Intermediate Hamiltonians for a Coulomb potential with a Gaussian core

In the continuum in three dimensions, H = −½∇² + V(r) in atomic units, with V(r) = −1/r + 10e^(−0.25r²). Bound the lowest level E with ℓ = 0 and with ℓ = 1, by splitting off a solvable Coulomb Hamiltonian H₀ and projecting the rest on N functions. Errors, in brackets, are relative to the binding energy.

Bounds are rounded outwards (lower ones down, upper ones up), and the Sturmians' κ and Z in the safe direction. Errors come from the printed numbers.

Write H = H₀ + W with W > 0. By Cauchy–Schwarz, W ≥ Σ|i⟩(B⁻¹)ᵢⱼ⟨j| for any N functions, where Bᵢⱼ = ⟨i|1/W|j⟩. Bazley takes H₀'s lowest eigenstates, so the levels are bounded below by those of an N×N matrix, but capped at the first level of H₀ that is left out. Ritz's upper bound uses ⟨i|W|j⟩ in place of B⁻¹. Integrals and eigenvalues are enclosed in interval arithmetic, and errors are measured from the middle of a validated node count's interval. The tables give that matrix's lowest eigenvalue, the cap, and the resulting bounds.

For ℓ = 0, −0.094545 < E < −0.094544, and the next level is between −0.04491 and −0.04490. The base potential −1.05/r leaves W = 0.05/r + 10e^(−0.25r²). H₀'s levels begin −0.55125, −441/3200 and −49/800, and its first two reduced radial functions are r e^(−21r/20) and (1 − 21r/40)r e^(−21r/40). In the first, ⟨1/W⟩ ≈ 0.492861, whose inverse 2.02897 replaces ⟨W⟩ ≈ 6.20367. For N = 2, with normalized functions, B ≈ [[0.4928607, −2.989091], [−2.989091, 80.38958]] and B⁻¹ ≈ [[2.61973, 0.0974083], [0.0974083, 0.0160613]].
N | matrix's lowest | cap | lower | Ritz | lower, next level
1 | 1.478 | −441/3200 | −0.1379 (46%) | 5.66 (6090%) | −0.1379 (207%)
2 | −0.12607 | −49/800 | −0.1261 (33%) | 0.102 (208%) | −0.0613 (37%)
3 | −0.12468 | −441/12800 | −0.1247 (32%) | −0.0794 (16%) | −0.0567 (26%)
4 | −0.12412 | −0.02205 | −0.1242 (31%) | −0.0819 (13%) | −0.0563 (25%)
6 | −0.12366 | −9/800 | −0.1237 (31%) | −0.0835 (12%) | −0.0561 (25%)
The cap sets the lower bound on E at N = 1.

The deeper base −3/r, tuned for N = 6, has the levels −4.5, −9/8 and −0.5. In its lowest state, ⟨1/W⟩ ≈ 0.0721330, whose inverse 13.8633 replaces ⟨W⟩ ≈ 15.2437. For N = 2, with normalized functions, B ≈ [[0.07213303, −0.01417287], [−0.01417287, 0.3046494]] and B⁻¹ ≈ [[13.9912, 0.650896], [0.650896, 3.31274]].
N | matrix's lowest | cap | lower | Ritz | lower, next level
1 | 9.363 | −9/8 | −1.13 (1100%) | 10.8 (11500%) | −1.13 (2420%)
2 | 2.130 | −0.5 | −0.500 (429%) | 3.98 (4310%) | −0.500 (1010%)
3 | −0.01582 | −9/32 | −0.282 (198%) | 0.238 (352%) | −0.282 (528%)
4 | −0.093854 | −0.18 | −0.1800 (90%) | −0.0926 (2.1%) | −0.180 (301%)
6 | −0.094776 | −9/98 | −0.09478 (0.25%) | −0.09416 (0.41%) | −0.0919 (105%)
The cap sets the lower bound on E at N = 1, 2, 3 and 4.

Bound Coulomb states are not complete, but the Sturmians Sₙ, which are r e^(−κr) times Laguerre polynomials orthonormal in the weight 1/r, are. With a base −Z/r, they make H₀ + ½κ² diagonal, with entries κ(n + 1) − Z for n = 0, 1, …. Projecting W on Sₙ/r then proves E ≥ −½κ² if that diagonal plus B⁻¹ is positive, and no omitted entry is negative. Any Z ≥ 1 keeps W positive, and Z is taken about as large as the omitted entries allow. The Ritz column uses its own κ, at which −½κ² is its result. For N = 1, κ = 0.525 and Z = 1.05 give the entries −0.525 and 0, and B⁻¹ ≈ 1.20298 lifts the first to 0.68. For N = 2, κ = 0.4442 and Z = 1.33 give the entries −0.8858, −0.4416 and 0.0026. Then B ≈ [[0.4731763, −0.6108516], [−0.6108516, 1.693640]], and the sum [[3.06899, 1.42639], [1.42639, 0.663305]] has determinant 0.0011.
N | κ | Z | lower | Sturmian Ritz | time
1 | 0.525 | 1.05 | −0.1379 (46%) | none found | 70 ms
2 | 0.4442 | 1.33 | −0.0987 (4.4%) | −0.0554 (41%) | 0.3 s
3 | 0.4383 | 1.75 | −0.0961 (1.6%) | −0.0916 (3.1%) | 0.6 s
4 | 0.4371 | 2.1 | −0.09553 (1.0%) | −0.0918 (2.9%) | 0.7 s
6 | 0.43542 | 3 | −0.09480 (0.27%) | −0.0935 (1.1%) | 1.2 s
From below, these Sturmians don't beat the best result with six bound states.

For ℓ = 1, −0.0770925 < E < −0.0770924, and the next level is between −0.03878 and −0.03877. With the base −1.05/r, H₀'s levels begin −441/3200, −49/800 and −441/12800, and its first two reduced radial functions are r²e^(−21r/40) and (1 − 7r/40)r²e^(−7r/20). In the first, ⟨1/W⟩ ≈ 51.0373, whose inverse 0.0195935 replaces ⟨W⟩ ≈ 0.774486. For N = 2, with normalized functions, B ≈ [[51.03725, −48.67213], [−48.67213, 231.9107]] and B⁻¹ ≈ [[0.0244965, 0.00514118], [0.00514118, 0.00539101]].
N | matrix's lowest | cap | lower | Ritz | lower, next level
1 | −0.11822 | −49/800 | −0.1183 (53%) | 0.637 (926%) | −0.0613 (58%)
2 | −0.11377 | −441/12800 | −0.1138 (48%) | −0.0719 (6.7%) | −0.0555 (43%)
3 | −0.11183 | −0.02205 | −0.1119 (45%) | −0.0732 (5.0%) | −0.0546 (41%)
4 | −0.11081 | −49/3200 | −0.1109 (44%) | −0.0737 (4.4%) | −0.0542 (40%)
6 | −0.10984 | −441/51200 | −0.1099 (43%) | −0.0741 (3.9%) | −0.0538 (39%)

The deeper base −3/r, tuned for N = 6, has the levels −9/8, −0.5 and −9/32. In its lowest state, ⟨1/W⟩ ≈ 0.2225425, whose inverse 4.49352 replaces ⟨W⟩ ≈ 6.76771. For N = 2, with normalized functions, B ≈ [[0.2225425, −0.2245032], [−0.2245032, 1.683758]] and B⁻¹ ≈ [[5.19188, 0.692257], [0.692257, 0.686211]].
N | matrix's lowest | cap | lower | Ritz | lower, next level
1 | 3.369 | −0.5 | −0.500 (549%) | 5.65 (7430%) | −0.500 (1190%)
2 | 0.0664 | −9/32 | −0.282 (266%) | 0.500 (749%) | −0.282 (627%)
3 | −0.07341 | −0.18 | −0.180 (133%) | −0.0697 (9.6%) | −0.180 (364%)
4 | −0.0771560 | −1/8 | −0.1250 (62%) | −0.07686 (0.30%) | −0.1250 (222%)
6 | −0.0771831 | −9/128 | −0.077184 (0.12%) | −0.07692 (0.22%) | −0.0704 (82%)
The cap sets the lower bound on E at N = 1, 2, 3 and 4.

With Sturmians, the entries are κ(n + 2) − Z. For N = 1, κ = 0.4025 and Z = 1.2 give the entries −0.395 and 0.0075, and B⁻¹ ≈ 0.395141 lifts the first to 0.00014. For N = 2, κ = 0.3963 and Z = 1.58 give the entries −0.7874, −0.3911 and 0.0052. Then B ≈ [[1.053686, −0.5479123], [−0.5479123, 1.165268]], and the sum [[0.468793, 0.590665], [0.590665, 0.744804]] has determinant 0.00027.
N | κ | Z | lower | Sturmian Ritz | time
1 | 0.4025 | 1.2 | −0.0811 (5.2%) | −0.0295 (62%) | 0.1 s
2 | 0.3963 | 1.58 | −0.0786 (2.0%) | −0.0738 (4.3%) | 0.3 s
3 | 0.3947 | 1.97 | −0.07790 (1.0%) | −0.0740 (4.0%) | 0.5 s
4 | 0.3938 | 2.3 | −0.07754 (0.58%) | −0.0753 (2.3%) | 0.7 s
6 | 0.39301 | 3.1 | −0.07723 (0.18%) | −0.07674 (0.46%) | 1.1 s
From below, these Sturmians don't beat the best result with six bound states.